Classical Heisenberg spins on the simple cubic lattice, with J₁, J₂, J₃, J₅ and J₆

The infinite simple cubic lattice consists of the integer points (x, y, z), with metric R² = x² + y² + z². Each site has a classical unit vector S in three dimensions, and H = Σ J Sᵢ·Sⱼ, counting each pair once, with couplings labelled by symmetry class.

class | R² | example | pairs per site
1 | 1 | (0,0,0) to (1,0,0) | 3
2 | 2 | (0,0,0) to (1,1,0) | 6
3 | 3 | (0,0,0) to (1,1,1) | 4
5 | 5 | (0,0,0) to (2,1,0) | 12
6 | 6 | (0,0,0) to (2,1,1) | 12

Bound the ground-state energy per site, E₀, for (J₁, J₂, J₃, J₅, J₆) = (4, 1, 2, 3, 1), (−4, 1, 2, 2, 1), (10, 11, 8, 7, 7) and (8, 6, 5, −5, 8).

Lower bounds given as decimals are rounded down. Gaps come from the printed bounds.

The Luttinger–Tisza method relaxes |S| = 1 on every site to ⟨|S|²⟩ = 1 on average. The energy is then a quadratic form in Fourier modes, so E₀ ≥ min λ(k), where λ is Λ = ½ Σ J e^(ik·r), summed over the separations r. Here k·r = ux + vy + wz.
Λ = J₁(cos u + cos v + cos w) + 2J₂(cos u cos v + cos u cos w + cos v cos w) + 4J₃ cos u cos v cos w + 2J₅(cos 2u cos v + cos 2u cos w + cos u cos 2v + cos u cos 2w + cos 2v cos w + cos v cos 2w) + 4J₆(cos 2u cos v cos w + cos u cos 2v cos w + cos u cos v cos 2w)

Symmetric points of the zone give:
k₁ = (0°, 0°, 0°): 3J₁ + 6J₂ + 4J₃ + 12J₅ + 12J₆
k₂ = (180°, 0°, 0°): J₁ − 2J₂ − 4J₃ + 4J₅ − 4J₆
k₃ = (180°, 180°, 0°): 4J₃ − J₁ − 2J₂ − 4J₅ − 4J₆
k₄ = (180°, 180°, 180°): 6J₂ + 12J₆ − 3J₁ − 4J₃ − 12J₅

For (4, 1, 2, 3, 1), in terms of each class's mean C = ⟨Sᵢ·Sⱼ⟩, the energy per site is E = 12C₁ + 6C₂ + 8C₃ + 36C₅ + 12C₆ ≥ −74. A squared sum of the spins a, b, c, … of a cluster is never negative, and averaging it over the cluster's symmetry images constrains these means. Brackets give the classes of its pairs. Elaborate squares can do better than simple ones, but are listed only where they match the best bound from λ.
On the triangle a (0,0,0), b (1,0,0), c (2,1,0) [ab in class 1; bc in 2; ac in 5], ⟨|2a + b + c|²⟩ = 6 + 4C₁ + 2C₂ + 4C₅, so L₁ = 3 + 2C₁ + C₂ + 2C₅ ≥ 0.
On the triangle a (0,0,0), b (1,2,0), c (2,0,1) [ab, ac in 5; bc in 6], ⟨|2a + b + c|²⟩ = 6 + 8C₅ + 2C₆, so L₂ = 3 + 4C₅ + C₆ ≥ 0.
On (0,0,0), (2,1,0), (1,0,1) [ac in 2; bc in 3; ab in 5], ⟨|a + 2b + c|²⟩ = 6 + 2C₂ + 4C₃ + 4C₅, so L₃ = 3 + C₂ + 2C₃ + 2C₅ ≥ 0.
On the rectangle a (0,0,0), b (2,1,0), c (0,0,1), d (2,1,1) [ac, bd in 1; ab, cd in 5; ad, bc in 6], ⟨|a + b + c + d|²⟩ = 4 + 4C₁ + 4C₅ + 4C₆, so L₄ = 1 + C₁ + C₅ + C₆ ≥ 0. So E + 38 = 2L₁ + 4L₂ + 4L₃ + 8L₄ ≥ 0.
In floating point, λ = 74, 2, −14, −38 at the symmetric points. The least found is −38, at k₄.
Collinear spins at azimuth k·r on the site at r, with k = (180°, 180°, 180°), all at polar angle 90° (as whenever none is given), have C = (−1, 1, −1, −1, 1) and E = −38. So E₀ = −38. Relative to the size of the upper bound, the gaps were 95% (bonds) and 0 (squares). The lower bound used only ⟨|S|²⟩ = 1, so it holds for every mode. The uniform mode has eigenvalue 74, so at magnetization M, E ≥ −38 + 112M², and a field h ≥ 224, which adds −hM, saturates the spins.

For (−4, 1, 2, 2, 1), E = −12C₁ + 6C₂ + 8C₃ + 24C₅ + 12C₆ ≥ −62.
On the square a (0,0,0), b (1,0,0), c (0,1,0), d (1,1,0) [ab, ac, bd, cd in 1; ad, bc in 2], ⟨|a − b − c + d|²⟩ = 4 − 8C₁ + 4C₂, so L₅ = 1 − 2C₁ + C₂ ≥ 0.
On a (1,0,−1), b (0,0,0), c (2,1,0), d (1,2,0), e (2,0,1), f (0,1,1) [ab, bf, cd, ce in 2; ac, df in 3; ad, ae, bc, bd, be, cf, ef in 5; af, de in 6], ⟨|a + b + c + d + e + f|²⟩ = 6 + 8C₂ + 4C₃ + 14C₅ + 4C₆, so L₆ = 3 + 4C₂ + 2C₃ + 7C₅ + 2C₆ ≥ 0.
On a (0,0,−1), b (−1,−1,0), c (0,0,0), d (0,1,0), e (1,0,1) [ac, cd in 1; ad, bc, ce in 2; ab, de in 3; ae, bd in 5; be in 6], L₇ = ⟨|a + b − c + d + e|²⟩ = 5 − 4C₁ − 2C₂ + 4C₃ + 4C₅ + 2C₆ ≥ 0.
On a (−1,−1,0), b (0,0,0), c (1,0,0), d (0,1,0), e (0,0,1) [bc, bd, be in 1; ab, cd, ce, de in 2; ae in 3; ac, ad in 5], ⟨|a − 2b + c + d + e|²⟩ = 8 − 12C₁ + 2C₂ + 2C₃ + 4C₅, so L₈ = 4 − 6C₁ + C₂ + C₃ + 2C₅ ≥ 0.
On the tetrahedron a (0,0,0), b (1,2,0), c (2,0,1), d (0,1,2) [ab, ac, ad in 5; bc, bd, cd in 6], ⟨|a + b + c + d|²⟩ = 4 + 6C₅ + 6C₆, so L₉ = 2 + 3C₅ + 3C₆ ≥ 0. So E + 58/3 = (6/13)L₅ + (20/13)L₆ + (12/13)L₇ + (16/13)L₈ + (92/39)L₉ ≥ 0.
Here λ = 38, −10, −2, −2 at the symmetric points. A numerical search suggests the line k = (q, 0, 0). Along it, with t = cos q, λ = 24t² + 24t − 10, which is least at t = −1/2, where it is −16. The least found is −16, at k = (120°, 0°, 0°). A grid of N steps along each reciprocal period misses at most B(2π/N)²/8, where B sums bounds on Λ's second derivatives in those phases. With B = 240, the grids N = 8, 64, 8192 (refined only where needed, in interval arithmetic) have the least λ = −14.9706, −15.9804, −16.0000, and so prove E₀ ≥ −33.5, −16.27, −16.0001, in 0.5 s.
Coplanar spins with k = (120°, 0°, 0°) have C = (1/2, 0, −1/2, 0, −1/2) and E = −16. So −16.0001 ≤ E₀ ≤ −16. The gaps were 288% (bonds), 21% (squares) and 0.00063% (Luttinger–Tisza, all from the grid and rounding).

For (10, 11, 8, 7, 7), E = 30C₁ + 66C₂ + 32C₃ + 84C₅ + 84C₆ ≥ −296.
On a (−1,−1,−1), b (0,0,0), c (1,0,0), d (0,1,0), e (0,0,1) [bc, bd, be in 1; cd, ce, de in 2; ab in 3; ac, ad, ae in 6], L₁₀ = ⟨|a + b + c + d + e|²⟩ = 5 + 6C₁ + 6C₂ + 2C₃ + 6C₆ ≥ 0.
On the tetrahedron a (1,1,−1), b (0,−1,0), c (0,0,0), d (2,0,1) [bc in 1; ac in 3; cd in 5; ab, ad, bd in 6], ⟨|a + b + c + d|²⟩ = 4 + 2C₁ + 2C₃ + 2C₅ + 6C₆, so L₁₁ = 2 + C₁ + C₃ + C₅ + 3C₆ ≥ 0.
On (1,2,0), (0,0,1), (2,1,2) [all pairs in class 6], ⟨|a + b + c|²⟩ = 3 + 6C₆, so L₁₂ = 1 + 2C₆ ≥ 0. So E + 1039/14 = (69/7)L₆ + (27/7)L₉ + (31/7)L₁₀ + (24/7)L₁₁ + (111/14)L₁₂ ≥ 0.
Here λ = 296, −44, −56, 4 at the symmetric points. The least found is −56, at k₃. With B = 1182, the grids N = 8, 64, 8192 each have the least λ = −56, and so prove E₀ ≥ −147.2, −57.5, −56.0001, in 0.2 s.
Collinear spins with k = (180°, 180°, 0°) have C = (−1/3, −1/3, 1, −1/3, −1/3) and E = −56. So −56.0001 ≤ E₀ ≤ −56. The gaps were 429% (bonds), 33% (squares) and 0.00018% (Luttinger–Tisza, all from the grid and rounding).

For (8, 6, 5, −5, 8), E = 24C₁ + 36C₂ + 20C₃ − 60C₅ + 96C₆ ≥ −236.
On the rectangle a (0,0,0), b (1,1,0), c (0,0,1), d (1,1,1) [ac, bd in 1; ab, cd in 2; ad, bc in 3], ⟨|a + b + c + d|²⟩ = 4 + 4C₁ + 4C₂ + 4C₃, so L₁₃ = 1 + C₁ + C₂ + C₃ ≥ 0.
On the sites of L₉, ⟨|b + c + d − a|²⟩ = 4 − 6C₅ + 6C₆, so L₁₄ = 2 − 3C₅ + 3C₆ ≥ 0.
On the sites of L₁₀, ⟨|3a + b + 2c + 2d + 2e|²⟩ = 22 + 12C₁ + 24C₂ + 6C₃ + 36C₆, so L₁₅ = 11 + 6C₁ + 12C₂ + 3C₃ + 18C₆ ≥ 0. So E + 76 = 12L₁₃ + 20L₁₄ + 2L₁₅ + 2(1 + C₃) ≥ 0.
Here λ = 116, −76, −12, 148 at the symmetric points. The least found is −76, at k₂.
Collinear spins with k = (180°, 0°, 0°) have C = (1/3, −1/3, −1, 1/3, −1/3) and E = −76. So E₀ = −76. The gaps were 211% (bonds) and 0 (squares).